Bazley against Temple for masses 2, 1 and 10 and charges −1/2, −1 and 4

In the 3D continuum (ħ = 1), three particles with masses 2, 1 and 10 and charges −1/2, −1 and 4 have
H = p₁²/4 + p₂²/2 + p₃²/20 + 1/(2r₁₂) − 2/r₁₃ − 4/r₂₃.
E is the bottom of the spectrum at zero total momentum.

Final and intermediate bounds are rounded outwards (lower ones down, upper ones up), with the masses around a fixed centre rounded up. Gaps come from the printed bounds.

1. Bazley's projection. Dropping p₃²/20 leaves the masses 2 and 1 around a fixed centre. Without 1/(2r₁₂) the ground state is exp(−4r₁₃ − 4r₂₃), at −4 − 8 = −12, and the next level is 3 higher. That alone gives E ≥ −12. The bare ground state has ⟨r₁₂⟩ = 35/(16·4) = 35/64, so by Cauchy–Schwarz 1/(2r₁₂) is at least (1/2)/(35/64) times its projector. That lifts this one state and leaves the next level where it is.
E ≥ −12 + min((1/2)/(35/64), 3) = −388/35 ≥ −11.086. It also shows that H's second level is at least −9.

2. Unscreened exponents. For ψ = exp(−3.33r₁₃ − 3.64r₂₃),
Hψ/ψ = −10.61395 − 0.002/r₁₃ + 0.004/r₂₃ + 1/(2r₁₂) − 1.21212·cos θ, with θ the angle at 3.
1/r₁₃ has mean and standard deviation 3.33, and 1/r₂₃ has 3.64; cos θ has mean 0 and variance 1/3. These are independent. Particle 2's cloud has the potential 1/r − (3.64 + 1/r)e^(−7.28r), and ⟨1/r₁₂²⟩ = ∫k dk/((1 + k²/44.3556)(1 + k²/52.9984))².
⟨1/r₁₂⟩ = 3.33·3.64·(3.33² + 3·3.33·3.64 + 3.64²)/6.97³ ≈ 2.17296
⟨1/r₁₂²⟩ = 2·12.1212²·24.3385/2.1607² − 8·12.1212⁴·ln(3.64/3.33)/2.1607³ ≈ 8.06162, so Var(1/r₁₂) ≈ 3.3399
⟨1/(r₁₂r₁₃)⟩ = 3.33²·3.64·10.61/6.97² ≈ 8.81535, so their covariance is about 1.5794
⟨1/(r₁₂r₂₃)⟩ = 3.64²·3.33·10.3/6.97² ≈ 9.35446, so their covariance is about 1.4449
⟨cos θ/r₁₂⟩ = 12.1212²/6.97³ ≈ 0.43390
H's mean is −10.61395 − 0.002·3.33 + 0.004·3.64 + (1/2)·2.17296, between −9.520 and −9.519, so E ≤ −9.519. Its variance, about (0.002·3.33)² + (0.004·3.64)² + 1.21212²/3 + (1/4)·3.3399 − 0.002·1.5794 + 0.004·1.4449 − 1.21212·0.43390, is at most 0.8017.
Temple's inequality, mean − variance/(second level − mean), gives E ≥ −9.520 − 0.8017/(9.519 − 9) ≥ −11.065.

3. Retuned exponents, aimed at Temple's bound. For ψ = exp(−3.16r₁₃ − 3.58r₂₃),
Hψ/ψ = −10.0447 − 0.104/r₁₃ − 0.062/r₂₃ + 1/(2r₁₂) − 1.13128·cos θ.
1/r₁₃ has mean and standard deviation 3.16, and 1/r₂₃ has 3.58.
⟨1/r₁₂⟩ = 3.16·3.58·(3.16² + 3·3.16·3.58 + 3.58²)/6.74³ ≈ 2.09644
⟨1/r₁₂²⟩ = 2·11.3128²·22.802/2.8308² − 8·11.3128⁴·ln(3.58/3.16)/2.8308³ ≈ 7.50674, so Var(1/r₁₂) ≈ 3.1117
⟨1/(r₁₂r₁₃)⟩ = 3.16²·3.58·10.32/6.74² ≈ 8.12114, so their covariance is about 1.4964
⟨1/(r₁₂r₂₃)⟩ = 3.58²·3.16·9.9/6.74² ≈ 8.82609, so their covariance is about 1.3208
⟨cos θ/r₁₂⟩ = 11.3128²/6.74³ ≈ 0.41798
H's mean is −10.0447 − 0.104·3.16 − 0.062·3.58 + (1/2)·2.09644, between −9.548 and −9.547, so E ≤ −9.547. Its variance, about (0.104·3.16)² + (0.062·3.58)² + 1.13128²/3 + (1/4)·3.1117 − 0.104·1.4964 − 0.062·1.3208 − 1.13128·0.41798, is at most 0.6515.
Temple's inequality gives E ≥ −9.548 − 0.6515/(9.547 − 9) ≥ −10.740.

Result: −10.740 ≤ E ≤ −9.547. Relative to the trial state's total binding, 9.547, the gaps are 25.7% (no repulsion), 16.1% (Bazley), 15.9% (Temple, unscreened exponents) and 12.5% (Temple, retuned exponents). A large basis gives −9.573 (uncertified), 1.167 above the lower bound and 0.026 below the upper. By Eckart's inequality, the ground state's weight in exp(−3.16r₁₃ − 3.58r₂₃) is at least (9.547 − 9)/(10.740 − 9) ≥ 0.31.

Second case. Three particles with masses 2, 1 and 10 and charges −3/4, −1 and 4 have
H = p₁²/4 + p₂²/2 + p₃²/20 + 3/(4r₁₂) − 3/r₁₃ − 4/r₂₃.

1. Bazley's projection. Since p₃² = (p₁ + p₂)² = p₁²/3 − p₂²/2 + (3/2)((2/3)p₁ + p₂)², the kinetic energy is at least that of masses 15/8 and 1.06 around a fixed centre. Without 3/(4r₁₂) the ground state is exp(−45r₁₃/8 − 4.24r₂₃), at −135/16 − 8.48 = −16.9175, and the next level is 405/64 higher. That alone gives E ≥ −16.918. The bare ground state has ⟨r₁₂⟩ = 3/(45/4) + 3/8.48 − (3·(45/8)² + 7·(45/8)·4.24 + 3·4.24²)/(2·9.865³) ≤ 0.4560, so by Cauchy–Schwarz 3/(4r₁₂) is at least (3/4)/0.4560 times its projector.
E ≥ −16.9175 + min((3/4)/0.4560, 405/64) ≥ −15.273. It also shows that H's second level is at least −10.590.

2. Unscreened exponents. For ψ = exp(−5r₁₃ − 3.64r₂₃),
Hψ/ψ = −14.78728 + 0.004/r₂₃ + 3/(4r₁₂) − 1.82·cos θ, with θ the angle at 3.
1/r₁₃ has mean and standard deviation 5, and 1/r₂₃ has 3.64; cos θ has mean 0 and variance 1/3. These are independent. Particle 2's cloud has the potential 1/r − (3.64 + 1/r)e^(−7.28r), and ⟨1/r₁₂²⟩ = ∫k dk/((1 + k²/100)(1 + k²/52.9984))².
⟨1/r₁₂⟩ = 5·3.64·(5² + 3·5·3.64 + 3.64²)/8.64³ ≈ 2.620054
⟨1/r₁₂²⟩ = 2·18.2²·38.2496/11.7504² − 8·18.2⁴·ln(5/3.64)/11.7504³ ≈ 11.77386, so Var(1/r₁₂) ≈ 4.9092
⟨1/(r₁₂r₁₃)⟩ = 5²·3.64·12.28/8.64² ≈ 14.96967, so their covariance is about 1.8694
⟨1/(r₁₂r₂₃)⟩ = 3.64²·5·13.64/8.64² ≈ 12.10486, so their covariance is about 2.5679
⟨cos θ/r₁₂⟩ = 18.2²/8.64³ ≈ 0.51357
H's mean is −14.78728 + 0.004·3.64 + (3/4)·2.620054, between −12.808 and −12.807, so E ≤ −12.807. Its variance, about (0.004·3.64)² + 1.82²/3 + (9/16)·4.9092 + 0.006·2.5679 − 2.73·0.51357, is at most 2.480.
Temple's inequality, mean − variance/(second level − mean), gives E ≥ −12.808 − 2.480/(12.807 − 10.590) ≥ −13.927.

3. Screened exponents. For ψ = exp(−4.8r₁₃ − 3.3r₂₃),
Hψ/ψ = −12.9015 − 0.12/r₁₃ − 0.37/r₂₃ + 3/(4r₁₂) − 1.584·cos θ.
1/r₁₃ has mean and standard deviation 4.8, and 1/r₂₃ has 3.3.
⟨1/r₁₂⟩ = 4.8·3.3·(4.8² + 3·4.8·3.3 + 3.3²)/8.1³ ≈ 2.427679
⟨1/r₁₂²⟩ = 2·15.84²·33.93/12.15² − 8·15.84⁴·ln(4.8/3.3)/12.15³ ≈ 10.12757, so Var(1/r₁₂) ≈ 4.2339
⟨1/(r₁₂r₁₃)⟩ = 4.8²·3.3·11.4/8.1² ≈ 13.21086, so their covariance is about 1.5580
⟨1/(r₁₂r₂₃)⟩ = 3.3²·4.8·12.9/8.1² ≈ 10.27753, so their covariance is about 2.2662
⟨cos θ/r₁₂⟩ = 15.84²/8.1³ ≈ 0.47212
H's mean is −12.9015 − 0.12·4.8 − 0.37·3.3 + (3/4)·2.427679, between −12.878 and −12.877, so E ≤ −12.877. Its variance, about (0.12·4.8)² + (0.37·3.3)² + 1.584²/3 + (9/16)·4.2339 − 0.18·1.5580 − 0.555·2.2662 − 2.376·0.47212, is at most 2.381.
Temple's inequality gives E ≥ −12.878 − 2.381/(12.877 − 10.590) ≥ −13.920.

4. Retuned exponents, aimed at Temple's bound. For ψ = exp(−4.9r₁₃ − 3.5r₂₃),
Hψ/ψ = −13.9405 − 0.06/r₁₃ − 0.15/r₂₃ + 3/(4r₁₂) − 1.715·cos θ.
1/r₁₃ has mean and standard deviation 4.9, and 1/r₂₃ has 3.5.
⟨1/r₁₂⟩ = 4.9·3.5·(4.9² + 3·4.9·3.5 + 3.5²)/8.4³ ≈ 2.537905
⟨1/r₁₂²⟩ = 2·17.15²·36.26/11.76² − 8·17.15⁴·ln(4.9/3.5)/11.76³ ≈ 11.05374, so Var(1/r₁₂) ≈ 4.6128
⟨1/(r₁₂r₁₃)⟩ = 4.9²·3.5·11.9/8.4² ≈ 14.17257, so their covariance is about 1.7368
⟨1/(r₁₂r₂₃)⟩ = 3.5²·4.9·13.3/8.4² ≈ 11.31424, so their covariance is about 2.4316
⟨cos θ/r₁₂⟩ = 17.15²/8.4³ ≈ 0.49624
H's mean is −13.9405 − 0.06·4.9 − 0.15·3.5 + (3/4)·2.537905, between −12.857 and −12.856, so E ≤ −12.856. Its variance, about (0.06·4.9)² + (0.15·3.5)² + 1.715²/3 + (9/16)·4.6128 − 0.09·1.7368 − 0.225·2.4316 − 2.5725·0.49624, is at most 1.958.
Temple's inequality gives E ≥ −12.857 − 1.958/(12.856 − 10.590) ≥ −13.722.

Result: −13.722 ≤ E ≤ −12.877. Relative to the trial state's total binding, 12.877, the gaps are 31.4% (no repulsion), 18.6% (Bazley), 8.2% (Temple, unscreened exponents), 8.1% (Temple, screened exponents) and 6.6% (Temple, retuned exponents). A large basis gives −12.910 (uncertified). By Eckart's inequality, the ground state's weight in exp(−4.8r₁₃ − 3.3r₂₃) is at least (12.877 − 10.590)/(13.722 − 10.590) ≥ 0.73.